Gap of a valence-bond solid of spin 2

An infinite chain repeats the sites A, B, of spins 2, 2. H = Σhᵢ has P(3) + P(4) on AB and P(3) + 2P(4) on BA, where P(J) projects two neighbours on total spin J. Bound the bulk gap Δ.

All bounds are rounded outwards (lower ones down, upper ones up). The percentage width comes from the printed bounds, as does the percentage after “at least”, which is rounded down.

The ground state Ω has n = 2, 2 spin-½ singlets on AB, BA, which caps J at 2, 2, and is unique by the AKLT argument. With x = Sᵢ·Sᵢ₊₁:
AB: J = 0, 1, 2, 3, 4 has x = −6, −5, −3, 0, 4, so h = −(x + 6)(x + 5)(x + 3)(3x − 14)/1260
BA: J = 0, 1, 2, 3, 4 has x = −6, −5, −3, 0, 4, so h = −(x + 6)(x + 5)(x + 3)(5x − 28)/2520

Upper bounds. The single mode ΣuᵢSᵢᶻΩ is orthogonal to Ω. Sᵢᶻ raises a bond's total spin J by at most 1, so the bond costs K|uᵢ − uᵢ₊₁|², with K the product of the top J's probability, the mean squared matrix element and the first penalty. Correlations are ⟨SᵢᶻSⱼᶻ⟩ = (Sᵢ+1)(Sⱼ+1)/3 times −n/(n+2) for each bond between.
bond | J: probability | squared element | K | −n/(n+2)
AB | 0: 1/5, 1: 9/20, 2: 7/20 | 2 → 3: 4/5 | 7/25 | −1/2
BA | 0: 1/5, 1: 9/20, 2: 7/20 | 2 → 3: 4/5 | 7/25 | −1/2
For uᵢ = (−1)ⁱ a cell has energy 56/25 and squared norm 16, so Δ ≤ 7/50. Optimizing a plane wave that alters Ω's matrix-product tensors on 1, 2, 3 sites (12, 56, 244 parameters, 0.2 s) gives Δ ≤ 7/50, 0.111, 0.108 at a phase per cell of 0. On 2 sites, waves with Sᶻ = 0, 1, 2 give 0.111, 0.111, 0.299.

On three sites the penalized spins of the two bonds overlap by 6j symbols. The lowest sectors of h₁ + h₂ with several states in which both bonds can be penalized:
sites | total spin | bond spins | overlaps | least nonzero level
ABA | 1 | 3 × 3 | [[1/5]] | 4/5
ABA | 2 | 3,4 × 3,4 | [[1/2,3√7/70], [3√7/70,1/70]] | 30625E⁴ − 153125E³ + 266775E² − 188625E + 44352 = 0, E = 0.4787
ABA | 3 | 3,4 × 3,4 | [[7/10,√21/14], [√21/14,1/14]] | 2450E⁴ − 12250E³ + 20037E² − 11661E + 1440 = 0, E = 0.1664
ABA | 4 | 3,4 × 3,4 | [[1/2,√77/14], [√77/14,3/14]] | 98E³ − 490E² + 733E − 325 = 0, E = 0.8152
ABA | 5 | 3,4 × 3,4 | [[−1/2,√3/2], [√3/2,1/2]] | 2
BAB has the same least levels as ABA.
Over all sectors, listed or not, the nonzero levels are at least 0.1663 on ABA and BAB. As H² ≥ Σ(hᵢ + hᵢ₊₁)² − Σhᵢ², and h² is at most its largest weight times h, H² ≥ γH holds with γ, set by BA, equal to 0.1663 + 0.1663 − 2, which is not positive.

Lower bounds. Let εₘ be the least nonzero level of m consecutive terms with open ends. Terms more than 1 apart commute, so their products are ≥ 0, and ‖h‖ ≤ 2. Squaring the block and adding its translates, as Knabe did, then gives Δ ≥ (mεₘ − 2)/(m − 1), which no length below makes positive. More flexibly, a semidefinite program makes Σᵢⱼhᵢhⱼ/(m − |i − j|) − γΣhᵢ/m + Y⊗1 − 1⊗Y ≥ 0 on the block, where Y acts on the excited states of m − 1 terms, within each total spin. Over all translates Y cancels and only distant products are missing, so H² ≥ γH and Δ ≥ γ.
m | largest matrix | εₘ ≥ | its total spin and sites | unknowns in Y | γ | seconds
2 | 5 | 0.1663 | 3, ABA | 4 | fails (≈ −0.71) | 0.02
3 | 17 | 0.1529 | 1, BABA | 66 | fails (≈ −0.020) | 0.08
4 | 70 | 0.1370 | 3, ABABA | 1104 | 0.0978 | 1
5 | 295 | 0.1374 | 2, ABABAB | – | not run | 0.4

What mattered at m = 4. Each version of that inequality is limited by a worst block state (uncertified), whose products at distance 0, 1, … add up to about the best γ, in units of its energy. With Y = 0 it has 17, 33, 33, 17% of its energy on successive terms (averaged over degenerate states), whereas Y forces equal shares, on average over where the block starts.
version | % of its energy in the leading parts of h | products by distance | γ
Y = 0 | AB(3): 47, BA(3): 46, AB(4): 4, BA(4): 3 | 1.026, −1.277, 0.156, 0.003 | none
no products beyond distance 1 | AB(3): 45, BA(3): 43, AB(4): 7, BA(4): 5 | 1.048, −1.266 | none
full | AB(3): 47, BA(3): 47, AB(4): 4, BA(4): 2 | 1.0215, −1.0858, 0.1577, 0.0043 | 0.0978

So 0.0978 ≤ Δ ≤ 0.108, a width of 9.4% of the upper bound. The bound from the best explicit u above is too high by at least 29%.